Bounds on ground-state correlations in the Hubbard model on the square bilayer at n = 1

Spin-½ electrons move on an infinite two-dimensional lattice with sites A and B in each cell. Each cell's bonds, with the far end's cell offset in brackets, are of two types:
  α: A–A(1,0), B–B(1,0), A–A(0,1), B–B(0,1)
  β (between the layers): A–B
Each site has five bonds.

  H = −Σ_bonds t T_ij + Σ_sites (U/2) q_i²,

with T_ij = Σ_σ (c†_iσ c_jσ + h.c.) and q_i = n_i − 1. Here t = 1 and U = 12. There is n = 1 electron per site, and e is the ground-state energy per site. What can be proved about ⟨q(A00)²⟩ and ⟨S(A00)·S(B00)⟩, with S_i the spin at i, and about other local means, in any ground state averaged over the translations and point symmetries of H? Sites are named by position, so B10 is site B of cell (1,0).

Bounds and proved ranges are rounded outwards (lower ends down, upper ends up). Percentages and ratios come from the printed numbers.

Averaging also over spin rotations and the particle–hole symmetry changes none of the means bounded here. The state's expectation values (moments) have the given density, and obey four more kinds of constraint. Minimizing and maximizing a mean over all symmetric moments that do so is a semidefinite program, whose dual certifies the range.

Positivity: ⟨O†O⟩ ≥ 0 for every O on one bond, and for all linear combinations of the following. Operators are taken from windows: those of radius 0 to 2, counted in bonds, around the sites A00 B00 hold 2, 10 and 26 sites. The largest supplies c_i; b_i. That of radius 1 supplies S_i; {n_i, n_i²}; c_i c_i; c†_i c_j; c_i c_j; q_i c_j; S_i c_j; c†_i c_j c_j; S_i S_j; S_i c_l. Here a pair i, j is a bond; l is two bonds from i; b_iσ = (2n_i,−σ − 1)c_iσ. Adjoints and all spin components are included. Positivity is also imposed for all O on the sites A00 B00 A01 B01. These involve 632 moments and give e ≥ −0.559.

Energy: a ground state lies below every trial state. Uncorrelated sites, filled at random so as to minimize just the on-site terms, have energy 0. A Hartree–Fock state in a doubled cell (local spins up to 0.47, hardly any net spin) gives e ≤ −0.398. Separate strips holding 4/5 of the bonds, in matrix-product states of bond dimension 50, give e ≤ −0.357. So the moments' energy is held below −0.398.

Stationarity: ⟨[H, O]⟩ = 0 for every number-conserving O. A search among O of low degree gave six independent equations with no new moments, raising the bound to −0.556. Examples follow. We write P_ij = c†_i↑ c†_i↓ c_j↓ c_j↑ + h.c., X_ij = Σ_σ (c†_iσ c_jσ + h.c.)(n_i,−σ − ½), Y_ij = Σ_σ (c†_iσ c_jσ + h.c.)(n_i,−σ − n_j,−σ)², S_ij = ½ c†_i σ c_j + h.c. (σ being the Pauli matrices) and R_kij = c†_k↑ c†_k↓ (c_i↓ c_j↑ + c_j↓ c_i↑) + h.c.
O = Σ_σ (n_i,−σ − ½) c†_iσ c_jσ − h.c., with i = A20, j = A10, gives after merging equivalent terms
  −1 + 2⟨q(A10)²⟩ − ⟨q(A10) q(A20)⟩ + 4⟨S(A10)·S(A20)⟩ + 2⟨P(A10,A20)⟩ + 6⟨Y(A10,A20)⟩ + ⟨X(A10,B20)⟩ + 2⟨X(A10,A21)⟩ + ⟨X(A00,A20)⟩ − 0.5⟨q(A20) T(A10,B20)⟩ + 2⟨S(A20)·S(A10,B20)⟩ + ⟨R(A20,A10,B20)⟩ − ⟨q(A20) T(A10,A21)⟩ + 4⟨S(A20)·S(A10,A21)⟩ + 2⟨R(A20,A10,A21)⟩ − 0.5⟨q(A20) T(A10,A30)⟩ + 2⟨S(A20)·S(A10,A30)⟩ + ⟨R(A20,A10,A30)⟩ = 0.
Without stationarity, the moments found at the lowest and highest ⟨q(A00)²⟩ make it −1.47 and 1.12.
O = Σ_σ (n_i,−σ − ½) c†_iσ c_jσ − h.c., with i = B00, j = A00, gives after merging equivalent terms
  −1 + 2⟨q(A00)²⟩ − ⟨q(A00) q(B00)⟩ + 4⟨S(A00)·S(B00)⟩ + 2⟨P(A00,B00)⟩ + 6⟨Y(A00,B00)⟩ + 4⟨X(A00,B01)⟩ − 2⟨q(B00) T(A00,B01)⟩ + 8⟨S(B00)·S(A00,B01)⟩ + 4⟨R(B00,A00,B01)⟩ = 0.
Without stationarity, the moments found at the lowest and highest ⟨q(A00)²⟩ make it −1.31 and 1.14.

Stability: the state is a ground state of H − μN for some chemical potential μ, so ⟨O†[H − μN, O]⟩ ≥ 0. This is imposed for linear combinations of one-site operators from the window of radius 1. Particle–hole symmetry allows μ = 0, so they may add or remove particles. For Hermitian O it is the sum rule ⟨[O, [H, O]]⟩ ≥ 0:
  O = q(A00) gives ⟨T(A00,B00)⟩ + 4⟨T(A00,A01)⟩ ≥ 0.

The table has the proved ranges as constraints are added, and then as some are weakened again.
constraints | ⟨q(A00)²⟩ | ⟨S(A00)·S(B00)⟩ | seconds
single bonds and energy | 0.001 to 0.699 | −0.749 to 0.250 | <0.1
positivity and energy | 0.020 to 0.194 | −0.681 to 0.231 | 9
+ stationarity | 0.046 to 0.168 | −0.665 to 0.225 | 9
+ stability | 0.046 to 0.168 | −0.665 to 0.225 | 8
no energy ceiling | 0.000 to 0.221 | −0.718 to 0.250 | 7
no energy ceiling and no stability | 0.000 to 1.000 | −0.718 to 0.250 | 6
For ⟨q(A00)²⟩, stationarity narrows the range by 30%. With no ceiling it is 1.8 times as wide, and there stability cuts 78% of the range. For ⟨S(A00)·S(B00)⟩, stationarity narrows the range by 2.4%. The ceiling adds little.

With all constraints, the proved ranges are these, beside uncertified values.
mean | bonds apart | proved range | best trial state
⟨q(A00)²⟩ | 0 | 0.046 to 0.168 | 0.061
⟨T(A00,A01)⟩ | 1 | 0.216 to 0.594 | 0.306
⟨T(A00,B00)⟩ | 1 | −0.079 to 0.642 | 0.302
⟨S(A00)·S(B00)⟩ | 1 | −0.665 to 0.225 | −0.228
⟨S(A00)·S(A01)⟩ | 1 | −0.350 to 0.043 | −0.228
⟨S(A01)·S(A10)⟩ | 2 | −0.397 to 0.232 | 0.220
⟨S(A00)·S(B01)⟩ | 2 | −0.320 to 0.231 | 0.220
⟨S(A00)·S(A20)⟩ | 2 | −0.610 to 0.235 | 0.220
⟨q(A00) q(A01)⟩ | 1 | −0.063 to 0.028 | −0.012
⟨q(A00) q(B00)⟩ | 1 | −0.063 to 0.043 | −0.011
⟨q(A00) q(A20)⟩ | 2 | −0.121 to 0.114 | −0.00006
⟨q(A00) q(B01)⟩ | 2 | −0.057 to 0.056 | −0.0002
⟨q(A01) q(A10)⟩ | 2 | −0.112 to 0.102 | −0.0003
⟨P(A00,A01)⟩ | 1 | −0.015 to 0.050 | 0.012
⟨P(A00,B00)⟩ | 1 | −0.034 to 0.055 | 0.011

The sign of the spin correlation is left open for ⟨S(A00)·S(B00)⟩, ⟨S(A00)·S(A01)⟩, ⟨S(A01)·S(A10)⟩, ⟨S(A00)·S(B01)⟩ and ⟨S(A00)·S(A20)⟩. The energy itself is known to 40% of the 0.398 gained over the uncorrelated sites: −0.556 ≤ e ≤ −0.398.